Sharing out the kinetic energy in H₄³⁺ as a piece of the simple cubic lattice

Nuclei 1–4, each of charge 1, are fixed at (0,0,0), (0,0,1), (0,1,1) and (1,1,1), in units of 2. An electron in ℝ³, at distances r₁, …, r₄ from them, has H = −½Δ − 1/r₁ − 1/r₂ − 1/r₃ − 1/r₄ in atomic units. How well do fragments of fewer than 4 nuclei bound its ground energy E from below?

Bounds are rounded outwards (lower ones down, upper ones up). Gaps, and the percentages of them closed, come from the printed bounds.

The point group C₂ makes the sites within {1,4} and {2,3} equivalent. The distances are
site | to 1 | to 2 | to 3 | to 4
1 | 0 | 2 | 2.83 | 3.46
2 | 2 | 0 | 2 | 2.83

If H is an average of Hamiltonians with charges on fewer sites, E is at least the average of their ground energies, since H's ground state is a trial state for each of these fragments. If each fragment's weight is shared among its images under C₂, it's enough to match the total charges 2 on {1,4} and 2 on {2,3}. Single atoms do best with charge 4 each and the weights 1/2 and 1/2, which gives E ≥ −8. For more sites, a search with linear programs picks weights, and charges in steps of 0.25. Pairs are certified in spheroidal coordinates, larger fragments by Birman–Schwinger.

With nearest-neighbour pairs:
−½Δ − 2/r₁ − 2/r₂ (sites 2 apart) ≥ −3.185, weight 1
Its images average to H, so E ≥ −3.185.

With all pairs:
−½Δ − 2/r₁ − 2/r₃ (sites 2.83 apart) ≥ −2.769, weight 1
Its images average to H, so E ≥ −2.769.

With triples:
−½Δ − 1.25/r₁ − 1/r₂ − 1.25/r₃ (sites 2, 2.83, 2 apart) ≥ −1.958, weight 3/16
−½Δ − 1.5/r₁ − 1.25/r₂ − 1.5/r₃ ≥ −2.552, weight 3/8
−½Δ − 1.25/r₁ − 1.25/r₂ − 1.5/r₄ (sites 2, 3.46, 2.83 apart) ≥ −2.102, weight 7/16
The charges add up: (3/16)(1.25) + (3/8)(1.5) + (7/16)(2.75) = 2 on {1,4}; (3/16)(2.25) + (3/8)(2.75) + (7/16)(1.25) = 2 on {2,3}. So E ≥ −(3/16)(1.958) − (3/8)(2.552) − (7/16)(2.102) ≥ −2.244.

All 4 nuclei together, with 12 Sturmian shells each, give −2.0429 ≤ E ≤ −2.0391 in 2.6 s. Gaps are measured from −2.0391.
fragments | site sets tried | lower | gap/(−E) | previous gap closed | added time
atoms | 2 | −8 | 292% | – | –
nearest-neighbour pairs | 2 | −3.185 | 56% | 81% | 0.1 s
all pairs | 4 | −2.769 | 36% | 36% | 0.2 s
triples | 2 | −2.244 | 10% | 72% | 15 s

By weight, the chosen pairs are 2.83 apart, against 2.52 over all 6 pairs. Searching again without one pair and its equivalents takes −2.769 to −2.894 for {1,3}. The pair bound lets each fragment choose its own state, with these uncertified moments:
state | ⟨−½Δ⟩ | ⟨1/r⟩ at 1,4 | ⟨1/r⟩ at 2,3
{1,3}, charges 2, 2 | 1.81 | 1.14 | 1.14
all 4 | 0.60 | 0.527 | 0.795
On average they pay 1.81 of kinetic energy for 4.58 of attraction, where the real state pays 0.60 for 2.6.

The nuclei repel by at least 2.495, so the −2.769 from all pairs, unlike the atoms' bound, puts this geometry above −0.5, the energy of hydrogen and 3 distant bare nuclei.